Choosing moments to bound the energy of a seven-site cluster with 14 bonds in the Hubbard model

The seven sites have one orbital each, and the 14 bonds are 1–2–…–7, 1–6, 1–7, 2–5, 2–6, 3–6, 3–7, 4–7 and 5–7. The Hamiltonian is H = −t Σ hᵢⱼ + U Σ nᵢ↑nᵢ↓, where hᵢⱼ = Σσ (c†ᵢσ cⱼσ + h.c.) hops along a bond. Here t = 1 and U = 2, so energies are in units of t.

E₀ is the lowest energy of this finite lattice model with seven electrons. Which of 10 families of constraints raise a lower bound on it most cheaply?

Bounds are rounded outwards (lower ones down, upper ones up). Unless stated otherwise, gaps and percentages come from the printed numbers.

The one-electron levels are −4.113, −0.963, 0 (twice), 0.815, 1.680 and 2.582, so seven free electrons leave an open shell, with three in the two orbitals at 0, at a total of −10.15. With the interaction, the best determinant found gives E₀ ≤ −6.8607, and a Lanczos vector of spin 1/2 over 1225 determinants gives E₀ ≤ −7.1961. Their difference, 0.3354, serves as the correlation energy.

A ground state chosen with total Sᶻ = ½ makes the matrix ⟨A†B⟩ positive semidefinite for A, B in any list of operators, and has ⟨A†(Σnᵢ − 7)⟩ = ⟨A†(Sᶻ − ½)⟩ = 0, so the least ⟨H⟩ under these conditions is a lower bound. The first list has 1, cᵢσ, nᵢ, nᵢ↑nᵢ↓, cᵢ↑cᵢ↓, the spins Sᵢ and their adjoints. Averaging over the symmetry (3↔5) leaves 223 unknown moments, and the bound is −9.8220. No state has the optimal moments found. They make site 6 empty, single and double with probabilities p₀ = 0.000, p₁ = 1.000 and p₂ = 0.000, for which Cauchy–Schwarz limits √(⟨h₁₆⟩² + ⟨h₂₆⟩² + ⟨h₃₆⟩² + ⟨h₅₆⟩² + ⟨h₆₇⟩²) to √(8p₁)(√p₀ + √p₂) = 0.00, yet they have √(1.289² + 1.235² + 0.406² + 0.406² + 0.453²) = 1.93.

At site 1 the equations of motion are
  [c₁↑, H] = −c₂↑ − c₆↑ − c₇↑ + 2n₁↓c₁↑,
  [n₁↓c₁↑, H] = 2n₁↓c₁↑ − (n₁↓c₂↑ − S⁻₁c₂↓ + c†₂↓c₁↑c₁↓) − (n₁↓c₆↑ − S⁻₁c₆↓ + c†₆↓c₁↑c₁↓) − (n₁↓c₇↑ − S⁻₁c₇↓ + c†₇↓c₁↑c₁↓).
They suggest some of these 10 candidates, each taken together with adjoints, spin-rotated images and i ↔ j:
- Hubbard operators: nᵢ↓cᵢ↑ on the 7 sites
- bond hops: c†ᵢσ cⱼσ′ on the 14 bonds
- spin-dressed electrons: Sᶻᵢcⱼ↑ + S⁻ᵢcⱼ↓ on the 14 bonds
- charge-dressed electrons: nᵢcⱼ↑ on the 14 bonds
- pair-dressed holes: c†ⱼ↓cᵢ↑cᵢ↓ on the 14 bonds
- spin twists: Sᵢ×Sⱼ on the 14 bonds
- distant spin dressings: Sᶻᵢcₖ↑ + S⁻ᵢcₖ↓ on the 7 pairs i, k two bonds apart
- distant charge dressings: nᵢcₖ↑ on the 7 pairs i, k two bonds apart
- three-site density matrices: ρ ⪰ 0 on the 28 connected triples
- stationarity conditions: ⟨[H, A†B]⟩ = 0, true of any eigenstate, for A and B of the form cᵢ↑ or nᵢ↓cᵢ↑

Each round tries every candidate left. The table gives the share of the remaining gap that it closes, and in brackets the moments that it adds. Of those that close at least 2% and a third of the round's largest share, the best per added moment is kept. A row ends when its family is kept, and too large means over 3500 moments. We stop after six rounds. Figures for sets whose bounds aren't printed use unrounded values.

candidate | round 1 | round 2 | round 3 | round 4 | round 5 | round 6
Hubbard operators | 78% (94)
bond hops | 65% (778) | 8% (738) | 21% (665) | 2% (480) | 20% (368) | 19% (360)
spin-dressed electrons | 0% (667) | 60% (753) | 77% (1071)
charge-dressed electrons | 46% (584) | 17% (640) | 20% (977) | 18% (1173) | too large | too large
pair-dressed holes | 33% (544) | 9% (680) | 13% (989) | 23% (1245)
spin twists | 0% (168) | 0% (168) | <0.1% (168) | <0.1% (110) | 0% (110) | 0% (110)
distant spin dressings | 0% (242) | 42% (299)
distant charge dressings | 19% (225) | 11% (279) | 20% (407) | 11% (645) | too large | too large
three-site density matrices | 63% (2953) | 48% (2859) | 37% (2763) | too large | too large | too large
stationarity conditions | 0% (122) | 0.5% (92) | 1% (92) | 1% (92) | 7% (52)

round | added | moments | largest block | seconds for the kept set | E₀ ≥ | gap/correlation energy
1 | Hubbard operators | 317 | 17 | 0.1 | −7.7841 | 175%
2 | distant spin dressings | 616 | 23 | 0.3 | −7.5370 | 102%
3 | spin-dressed electrons | 1687 | 43 | 2.9 | −7.2739 | 23%
4 | pair-dressed holes | 2932 | 63 | 13 | −7.2563 | 18%
5 | stationarity conditions | 2984 | 63 | 13 | −7.2518 | 17%
6 | bond hops | 3344 | 63 | 20 | −7.2412 | 13%

The spin-dressed electrons work together with the Hubbard operators: they raise the bound by under 0.001 in round 1, but by 0.352 in round 2. Once the Hubbard operators are in, the gain from bond hops falls from 1.718 to 0.049. Leaving one family out of the final set multiplies its gap by 8.6 (Hubbard operators), 2.9 (distant spin dressings), 4.7 (spin-dressed electrons), 1.67 (pair-dressed holes), 1.07 (stationarity conditions) and 1.24 (bond hops).

Here are some uncertified moments of the optima found, beside the symmetry-averaged trial state's. Spin correlations are left out where the energy needn't fix them yet.

moment | round 1 | round 2 | round 6 | trial state
⟨n₁⟩ | 1.037 | 1.047 | 1.082 | 1.092
⟨n₂⟩ | 1.044 | 1.037 | 1.081 | 1.092
⟨n₃⟩ | 1.021 | 1.015 | 1.005 | 0.998
⟨n₄⟩ | 1.037 | 1.039 | 1.030 | 1.022
⟨n₆⟩ | 0.852 | 0.851 | 0.741 | 0.725
⟨n₁↑n₁↓⟩ | 0.117 | 0.147 | 0.207 | 0.224
⟨n₂↑n₂↓⟩ | 0.136 | 0.153 | 0.217 | 0.235
⟨n₃↑n₃↓⟩ | 0.106 | 0.125 | 0.138 | 0.139
⟨n₄↑n₄↓⟩ | 0.177 | 0.196 | 0.201 | 0.207
⟨n₆↑n₆↓⟩ | 0.088 | 0.085 | 0.095 | 0.096
⟨h₁₂⟩ | 0.487 | 0.352 | 0.060 | 0.002
⟨h₁₆⟩ | 0.892 | 0.946 | 1.102 | 1.131
⟨h₁₇⟩ | 0.803 | 0.912 | 1.087 | 1.149
⟨h₂₃⟩ | 0.625 | 0.667 | 0.754 | 0.782
⟨h₂₆⟩ | 0.942 | 1.004 | 1.118 | 1.147
⟨S₁·S₂⟩ | – | – | −0.007 | 0.012
⟨S₁·S₆⟩ | – | – | −0.178 | −0.177
⟨S₁·S₇⟩ | – | – | −0.189 | −0.195
⟨S₂·S₃⟩ | – | – | −0.113 | −0.106

The mean occupations per one-electron orbital, each rounded on its own, are:

level | round 1 | round 2 | round 6 | trial state
−4.113 | 1.994 | 1.990 | 1.978 | 1.978
−0.963 | 1.924 | 1.950 | 1.923 | 1.935
0.000 | 1.273 | 1.302 | 1.427 | 1.454
0.815 | 0.429 | 0.281 | 0.146 | 0.094
1.680 | 0.079 | 0.117 | 0.049 | 0.040
2.582 | 0.028 | 0.058 | 0.048 | 0.044

With the multipliers checked in interval arithmetic, the families kept give −7.2412 ≤ E₀ ≤ −7.1961. For other values of U, here is the bracket with the first list and Hubbard operators, and the share of it that one more family closes. Families that would need 1800 moments or more in the original model are left out.

U | −8 | −2 | 1 | 4 | 8 | 16
E₀ ≤ | −29.305 | −14.188 | −8.570 | −5.051 | −2.959 | −1.660
E₀ ≥ | −30.969 | −14.647 | −8.762 | −6.370 | −4.602 | −2.836
bond hops | 1% | 8% | 13% | 6% | 5% | 4%
spin-dressed electrons | 8% | 17% | 60% | 56% | 63% | 76%
charge-dressed electrons | 27% | 31% | 28% | 11% | 10% | 10%
pair-dressed holes | 18% | 25% | 16% | 5% | 4% | 3%
spin twists | 0% | 0% | 0% | 0% | 0% | 0%
distant spin dressings | 14% | 30% | 51% | 28% | 20% | 13%
distant charge dressings | 22% | 31% | 19% | 5% | 3% | 1%
stationarity conditions | 1% | 2% | 1% | 0.1% | 0.1% | 0.1%